Ising three-leg ladder, with J₁, J₂, J₃, J₄ and h

Each cell of an infinite three-leg ladder has spins a, b and c, each ±1. A prime marks a spin of the previous cell. The energy is the sum over cells of w = J₁(ab + bc) + J₂(aa′ + cc′) + J₃bb′ + J₄ac − h(a + b + c). Bound the least energy per cell, E₀, over all sequences, for (J₁, J₂, J₃, J₄, h) = (6, −2, 2, 5, 1), (−3, 9, 6, 3, 10) and (2, 2, 1, 1, 4).

A sequence is a walk v → v′ on 8 states, the last cell, and w(x) is the cost of appending x. For any function u, u(v′) − u(v) telescopes, so E₀ ≥ min [w + u(v′) − u(v)] over all steps. Any cycle's mean cost is an upper bound, and the best u reaches the minimum mean cycle.

For (6, −2, 2, 5, 1), no step is cheaper than appending +−+ to +++, so E₀ ≥ −12 − 4 − 2 + 5 − 1 = −14. Howard's policy iteration chooses one step p from each state, at first the cheapest. It keeps the best cycle, reroutes the states that miss it, and solves u(v) = w − (cycle mean) + u(v′) along p. The next round takes the steps of least w + u(v′). The table gives each round's p, after rerouting, and its u.

v | w(+++) | w(++−) | w(+−+) | w(+−−) | w(−++) | w(−+−) | w(−−+) | w(−−−) | p₁ | u₁ | p₂ | u₂
+++ | 12 | −4 | −14 | −6 | −4 | 0 | −6 | 22 | +−+ | −4 | +−+ | 0
++− | 16 | −8 | −10 | −10 | 0 | −4 | −2 | 18 | +−+ | 0 | +−− | 0
+−+ | 8 | −8 | −10 | −2 | −8 | −4 | −2 | 26 | +−+ | 0 | ++− | 3
+−− | 12 | −12 | −6 | −6 | −4 | −8 | 2 | 22 | ++− | −2 | ++− | −1
−++ | 16 | 0 | −10 | −2 | −8 | −4 | −10 | 18 | +−+ | 0 | +−+ | 4
−+− | 20 | −4 | −6 | −6 | −4 | −8 | −6 | 14 | +−− | 2 | +−− | 4
−−+ | 12 | −4 | −6 | 2 | −12 | −8 | −6 | 22 | −++ | −2 | −++ | 3
−−− | 16 | −8 | −2 | −2 | −8 | −12 | −2 | 18 | −+− | 0 | −+− | 3

Gaps are relative to the full range of the energy per cell, from the minimum to the maximum mean cycle, 30.
Round 1: repeating (+−+) gives E₀ ≤ −10. A worst step, ++− → +−−, gives E₀ ≥ −10 − 2 = −12, a gap of 6.7%.
Round 2: repeating (+−− ++−) gives E₀ ≤ −11. Take u = u₂. Then no excess Δ = w + u(v′) − u(v) + 11 is negative:

v | u | Δ(+++) | Δ(++−) | Δ(+−+) | Δ(+−−) | Δ(−++) | Δ(−+−) | Δ(−−+) | Δ(−−−)
+++ | 0 | 23 | 7 | 0 | 4 | 11 | 15 | 8 | 36
++− | 0 | 27 | 3 | 4 | 0 | 15 | 11 | 12 | 32
+−+ | 3 | 16 | 0 | 1 | 5 | 4 | 8 | 9 | 37
+−− | −1 | 24 | 0 | 9 | 5 | 12 | 8 | 17 | 37
−++ | 4 | 23 | 7 | 0 | 4 | 3 | 7 | 0 | 28
−+− | 4 | 27 | 3 | 4 | 0 | 7 | 3 | 4 | 24
−−+ | 3 | 20 | 4 | 5 | 9 | 0 | 4 | 5 | 33
−−− | 3 | 24 | 0 | 9 | 5 | 4 | 0 | 9 | 29

Δ vanishes along +−− → ++− → +−−, which repeats (++− +−−), so E₀ = 2J₂ − J₃ − J₄ = −11. The only other such cycle, (−++ −−+), shares no state with it, so there is no residual entropy. Now vary h ≥ 0 alone. As E₀ is concave, certificates at the crossings and limits (not shown) prove the whole table.

a ground state | E₀ | range
(++− +−−) | −11 | 0 ≤ h ≤ 2
(+−+) | −9 − h | 2 ≤ h ≤ 8
(+++ +−+) | −1 − 2h | 8 ≤ h ≤ 16
(+++) | 15 − 3h | h ≥ 16

For (−3, 9, 6, 3, 10), no step is cheaper than appending +++ to −−−, so E₀ ≥ −6 − 18 − 6 + 3 − 30 = −57.

v | w(+++) | w(++−) | w(+−+) | w(+−−) | w(−++) | w(−+−) | w(−−+) | w(−−−) | p₁ | u₁ | p₂ | u₂
+++ | −9 | −7 | 11 | 1 | −7 | 7 | 1 | 3 | +++ | 0 | −−− | 0
++− | −27 | 11 | −7 | 19 | −25 | 25 | −17 | 21 | +++ | −18 | −−+ | −2
+−+ | −21 | −19 | 23 | 13 | −19 | −5 | 13 | 15 | +++ | −12 | −+− | 4
+−− | −39 | −1 | 5 | 31 | −37 | 13 | −5 | 33 | +++ | −30 | +++ | −12
−++ | −27 | −25 | −7 | −17 | 11 | 25 | 19 | 21 | +++ | −18 | +−− | −2
−+− | −45 | −7 | −25 | 1 | −7 | 43 | 1 | 39 | +++ | −36 | +++ | −18
−−+ | −39 | −37 | 5 | −5 | −1 | 13 | 31 | 33 | +++ | −30 | +++ | −12
−−− | −57 | −19 | −13 | 13 | −19 | 31 | 13 | 51 | +++ | −48 | +++ | −30

Gaps are relative to the full range, 78.
Round 1: repeating (+++) gives E₀ ≤ −9. The worst step, +++ → −−−, gives E₀ ≥ 3 − 48 = −45, a gap of 46%.
Round 2: repeating (−−− +++) gives E₀ ≤ −27. Take u = u₂. Then no excess Δ = w + u(v′) − u(v) + 27 is negative:

v | u | Δ(+++) | Δ(++−) | Δ(+−+) | Δ(+−−) | Δ(−++) | Δ(−+−) | Δ(−−+) | Δ(−−−)
+++ | 0 | 18 | 18 | 42 | 16 | 18 | 16 | 16 | 0
++− | −2 | 2 | 38 | 26 | 36 | 2 | 36 | 0 | 20
+−+ | 4 | 2 | 2 | 50 | 24 | 2 | 0 | 24 | 8
+−− | −12 | 0 | 36 | 48 | 58 | 0 | 34 | 22 | 42
−++ | −2 | 2 | 2 | 26 | 0 | 38 | 36 | 36 | 20
−+− | −18 | 0 | 36 | 24 | 34 | 36 | 70 | 34 | 54
−−+ | −12 | 0 | 0 | 48 | 22 | 36 | 34 | 58 | 42
−−− | −30 | 0 | 36 | 48 | 58 | 36 | 70 | 58 | 78

Δ vanishes along −−− → +++ → −−−, which repeats (+++ −−−), so E₀ = 2J₁ − 2J₂ − J₃ + J₄ = −27. The only other such cycles, (++− −−+) and (+−− −++), share no state with it or each other, so there is no residual entropy. Now vary h ≥ 0 alone.

a ground state | E₀ | range
(+++ −−−) | −27 | 0 ≤ h ≤ 12
(++− −++) | −15 − h | 12 ≤ h ≤ 18
(+++) | 21 − 3h | h ≥ 18

For (2, 2, 1, 1, 4), no step is cheaper than appending +−+ to −+−, so E₀ ≥ −4 − 4 − 1 + 1 − 4 = −12.

v | w(+++) | w(++−) | w(+−+) | w(+−−) | w(−++) | w(−+−) | w(−−+) | w(−−−) | p₁ | u₁ | p₂ | u₂
+++ | −2 | −4 | −4 | 2 | −4 | −2 | 2 | 12 | ++− | 3 | −+− | 4
++− | −6 | 0 | −8 | 6 | −8 | 2 | −2 | 16 | +−+ | 0 | −++ | 0
+−+ | −4 | −6 | −2 | 4 | −6 | −4 | 4 | 14 | ++− | 1 | ++− | 2
+−− | −8 | −2 | −6 | 8 | −10 | 0 | 0 | 18 | −++ | −4 | −++ | −2
−++ | −6 | −8 | −8 | −2 | 0 | 2 | 6 | 16 | ++− | −1 | ++− | 0
−+− | −10 | −4 | −12 | 2 | −4 | 6 | 2 | 20 | +−+ | −4 | +−+ | −2
−−+ | −8 | −10 | −6 | 0 | −2 | 0 | 8 | 18 | ++− | −3 | ++− | −2
−−− | −12 | −6 | −10 | 4 | −6 | 4 | 4 | 22 | +++ | −2 | +++ | 0

Gaps are relative to the full range, 30.
Round 1: repeating (+−+ ++−) gives E₀ ≤ −7. A worst step, +++ → −+−, gives E₀ ≥ −2 − 4 − 3 = −9, a gap of 6.7%.
Round 2: repeating (−++ ++−) gives E₀ ≤ −8. Take u = u₂. Then no excess Δ = w + u(v′) − u(v) + 8 is negative:

v | u | Δ(+++) | Δ(++−) | Δ(+−+) | Δ(+−−) | Δ(−++) | Δ(−+−) | Δ(−−+) | Δ(−−−)
+++ | 4 | 6 | 0 | 2 | 4 | 0 | 0 | 4 | 16
++− | 0 | 6 | 8 | 2 | 12 | 0 | 8 | 4 | 24
+−+ | 2 | 6 | 0 | 6 | 8 | 0 | 0 | 8 | 20
+−− | −2 | 6 | 8 | 6 | 16 | 0 | 8 | 8 | 28
−++ | 0 | 6 | 0 | 2 | 4 | 8 | 8 | 12 | 24
−+− | −2 | 4 | 6 | 0 | 10 | 6 | 14 | 10 | 30
−−+ | −2 | 6 | 0 | 6 | 8 | 8 | 8 | 16 | 28
−−− | 0 | 0 | 2 | 0 | 10 | 2 | 10 | 10 | 30

Δ vanishes along −++ → ++− → −++, which repeats (++− −++), so E₀ = J₃ − 2J₂ − J₄ − h = −8. The only other such cycle, (+−+ −+−), shares no state with it, so there is no residual entropy. Now vary h ≥ 0 alone.

a ground state | E₀ | range
(+−+ −+−) | −8 | 0 ≤ h ≤ 4
(++− −++) | −4 − h | 4 ≤ h ≤ 7
(+++) | 10 − 3h | h ≥ 7